Order of two Bloch levels at X in an orthorhombic lattice with space group Pnc2

A particle in the infinite continuum has H = −∇² + V, with

V = −0.2 C₁ − 0.2 C₂ − 0.3 C₃ − 0.3 C₄
C₁ = cos x
C₂ = sin 2z
C₃ = sin x sin y
C₄ = cos x cos y cos z

The coordinates are the phases bᵢ·r of the cell's reciprocal basis, so ∇² = ∂x² + 1.5∂y² + 0.5∂z², with energies in units of ħ²b₁²/2m. Reciprocal vectors G = (h, j, l) have integer entries, and |G|² = h² + 1.5j² + 0.5l².

At Bloch vector k = (1/2, 0, 0), sector A is odd under (x, y, z) → (−x, y + π, z + π) and (−x, −y, z). Sector B is even under (−x, y + π, z + π) and (−x, −y, z). Bound their lowest levels, E_A and E_B, and Δ = E_B − E_A.

Bounds are rounded outwards (lower ones down, upper ones up). Percentages and bounds on Δ come from the printed numbers.

Term by term V ≥ −(0.2×1 + 0.2×1 + 0.3×1 + 0.3×1) = −1, and subdividing the cell proves V ≥ v = −0.635.

Sector A has symmetrized waves of kinetic energy 0.25, 1.75, 2.25, …, of which 15 are needed.

function | kinetic energy t | mean square
f₁ = sin(x/2) | 0.25 | 1/2
f₂ = cos(x/2) sin y | 1.75 | 1/4
f₃ = sin(3x/2) | 2.25 | 1/2
f₄ = sin(x/2) cos y sin z | 2.25 | 1/8
f₅ = sin(x/2) cos y cos z | 2.25 | 1/8
f₆ = sin(x/2) sin 2z | 2.25 | 1/4
f₇ = cos(3x/2) sin y | 3.75 | 1/4
f₈ = cos(x/2) sin y sin 2z | 3.75 | 1/8
f₉ = sin(3x/2) cos y sin z | 4.25 | 1/8
f₁₀ = sin(3x/2) cos y cos z | 4.25 | 1/8
f₁₁ = sin(3x/2) sin 2z | 4.25 | 1/4
f₁₂ = cos(3x/2) sin y sin 2z | 5.75 | 1/8
f₁₃ = sin(x/2) cos y sin 3z | 6.25 | 1/8
f₁₄ = sin(3x/2) cos y sin 3z | 8.25 | 1/8
f₁₅ = sin(x/2) cos 4z | 8.25 | 1/4

C₁f₁ = −(1/2) f₁ + (1/2) f₃
C₂f₁ = f₆
C₃f₁ = (1/2) f₂ − (1/2) f₇
C₄f₁ = −(1/2) f₅ + (1/2) f₁₀
Vf₁ = 0.1 f₁ − 0.15 f₂ − 0.1 f₃ + 0.15 f₅ − 0.2 f₆ + 0.15 f₇ − 0.15 f₁₀
C₁f₆ = −(1/2) f₆ + (1/2) f₁₁
C₂f₆ = (1/2) f₁ − (1/2) f₁₅
C₃f₆ = (1/2) f₈ − (1/2) f₁₂
C₄f₆ = −(1/4) f₄ + (1/4) f₉ − (1/4) f₁₃ + (1/4) f₁₄
Vf₆ = −0.1 f₁ + 0.075 f₄ + 0.1 f₆ − 0.15 f₈ − 0.075 f₉ − 0.1 f₁₁ + 0.15 f₁₂ + 0.075 f₁₃ − 0.075 f₁₄ + 0.1 f₁₅

So f₁ has energy θ = 0.25 + 0.1 = 0.35, and squared couplings (after normalization) w₂ = 0.15²/2 = 0.01125, w₃ = 0.1² = 0.01, w₅ = 0.15²/4 = 0.005625, w₆ = 0.2²/2 = 0.02, w₇ = 0.15²/2 = 0.01125 and w₁₀ = 0.15²/4 = 0.005625. Orthogonal to f₁ and f₆, H ≥ t + v ≥ 1.75 − 0.635 = 1.115. So E = 0.3085 is a lower bound if the Schur complement of H − E on f₁ and f₆ is nonnegative. Each other function lowers that by at most the product of its couplings over t + v − E, which leaves 1/2 × [[a, b], [b, c]], with
a = 0.0415 − 0.01125/0.8065 − 0.015625/1.3065 − 0.01125/2.8065 − 0.005625/3.3065 ≥ 0.00988
c = 1.02075 − (9/6400)/1.3065 − 0.005625/2.8065 − (41/6400)/3.3065 − 0.005625/4.8065 − (9/6400)/5.3065 − (41/6400)/7.3065 ≥ 1.01341
b = −0.1
As a > 0 and ac ≥ b², E_A ≥ 0.3085. From above, f₁ + u f₆ has energy (0.35 − 0.2 u + 1.175 u²)/(1 + 0.5 u²), and u = 0.1 gives E_A ≤ 0.3401.

Sector B starts at t = 0.25, 1.75, 2.25, …, of which 15 are needed.

function | t | mean square
g₁ = cos(x/2) | 0.25 | 1/2
g₂ = sin(x/2) sin y | 1.75 | 1/4
g₃ = cos(3x/2) | 2.25 | 1/2
g₄ = cos(x/2) cos y cos z | 2.25 | 1/8
g₅ = cos(x/2) cos y sin z | 2.25 | 1/8
g₆ = cos(x/2) sin 2z | 2.25 | 1/4
g₇ = sin(3x/2) sin y | 3.75 | 1/4
g₈ = sin(x/2) sin y sin 2z | 3.75 | 1/8
g₉ = cos(3x/2) cos y cos z | 4.25 | 1/8
g₁₀ = cos(3x/2) cos y sin z | 4.25 | 1/8
g₁₁ = cos(3x/2) sin 2z | 4.25 | 1/4
g₁₂ = sin(3x/2) sin y sin 2z | 5.75 | 1/8
g₁₃ = cos(x/2) cos y sin 3z | 6.25 | 1/8
g₁₄ = cos(3x/2) cos y sin 3z | 8.25 | 1/8
g₁₅ = cos(x/2) cos 4z | 8.25 | 1/4

C₁g₁ = (1/2) g₁ + (1/2) g₃
C₂g₁ = g₆
C₃g₁ = (1/2) g₂ + (1/2) g₇
C₄g₁ = (1/2) g₄ + (1/2) g₉
Vg₁ = −0.1 g₁ − 0.15 g₂ − 0.1 g₃ − 0.15 g₄ − 0.2 g₆ − 0.15 g₇ − 0.15 g₉
C₁g₆ = (1/2) g₆ + (1/2) g₁₁
C₂g₆ = (1/2) g₁ − (1/2) g₁₅
C₃g₆ = (1/2) g₈ + (1/2) g₁₂
C₄g₆ = (1/4) g₅ + (1/4) g₁₀ + (1/4) g₁₃ + (1/4) g₁₄
Vg₆ = −0.1 g₁ − 0.075 g₅ − 0.1 g₆ − 0.15 g₈ − 0.075 g₁₀ − 0.1 g₁₁ − 0.15 g₁₂ − 0.075 g₁₃ − 0.075 g₁₄ + 0.1 g₁₅

Here θ = 0.25 − 0.1 = 0.15, and w₂ = 0.15²/2 = 0.01125, w₃ = 0.1² = 0.01, w₄ = 0.15²/4 = 0.005625, w₆ = 0.2²/2 = 0.02, w₇ = 0.15²/2 = 0.01125 and w₉ = 0.15²/4 = 0.005625. Keeping g₁ and g₆, with E = 0.1131 below 1.75 − 0.635:
a = 0.0369 − 0.01125/1.0019 − 0.015625/1.5019 − 0.01125/3.0019 − 0.005625/3.5019 ≥ 0.00991
c = 1.01845 − (9/6400)/1.5019 − 0.005625/3.0019 − (41/6400)/3.5019 − 0.005625/5.0019 − (9/6400)/5.5019 − (41/6400)/7.5019 ≥ 1.01157
b = −0.1
As a > 0 and ac ≥ b², E_B ≥ 0.1131. From above, g₁ + u g₆ has energy (0.15 − 0.2 u + 1.075 u²)/(1 + 0.5 u²), and u = 0.1 gives E_B ≤ 0.1401.

So far −0.227 ≤ Δ ≤ −0.1684, which already puts B lower. Now let P project on a sector's n functions of least kinetic energy, listed above or not. Ritz's upper bound ignores the rest. Schur's lower bound keeps the couplings to them, but lowers V to −0.635 among them. Aronszajn's lowers W = V + 0.635 ≥ 0 to WP(PWP)⁻¹PW, and also bounds the second level, which Temple's inequality needs.

sector | n | Ritz (upper) | Schur | Aronszajn | Temple | (upper − best lower)/splitting | time
A | 1 | 0.350 | 0.303 | 0.305 | 0.269 | 23% | 4 ms
A | 7 | 0.3231 | 0.3178 | 0.3179 | 0.3111 | 2.6% | 4 ms
A | 16 | 0.318802 | 0.318739 | 0.318740 | 0.318479 | 0.031% | 5 ms
A | 36 | 0.3187473 | 0.3187453 | 0.3187454 | 0.3187310 | 0.00096% | 8 ms
B | 1 | 0.150 | 0.109 | 0.112 | 0.085 | 19% | 4 ms
B | 7 | 0.1264 | 0.1202 | 0.1204 | 0.1148 | 3.0% | 4 ms
B | 16 | 0.121341 | 0.121288 | 0.121289 | 0.121124 | 0.026% | 5 ms
B | 36 | 0.1212950 | 0.1212926 | 0.1212926 | 0.1212794 | 0.0012% | 8 ms

Hence −0.1974547 ≤ Δ ≤ −0.1974504, and B is lower. Among all the levels at this k (uncertified), E_A is band 2 and E_B is band 1.

First-order perturbation theory gives Δ = −0.2. Second order gives 0.35 − 0.01125/1.5 − 0.035625/2 − 0.01125/3.5 − 0.005625/4 ≈ 0.32007 for A, which is provably too high, by about 0.67% of |Δ|. For B it gives 0.15 − 0.01125/1.5 − 0.035625/2 − 0.01125/3.5 − 0.005625/4 ≈ 0.12007, which is provably too low, by about 0.62% of |Δ|.

Against E_B ≈ 0.12129279 (from a more precise calculation), at n = 16 the Ritz value, 0.12134096, is 0.00004817 too high and the Schur bound, 0.12128887, is 0.00000392 too low. The omitted part of the state has mean kinetic energy 7.6 and mean potential −0.09 (uncertified), where the bound assumes −0.635. Giving every omitted function the least of their kinetic energies, 6.25, makes the Schur bound 0.12127422, which multiplies its error by 4.7. Using the floor −1 instead makes the Schur bound 0.12128592, which multiplies its error by 1.8.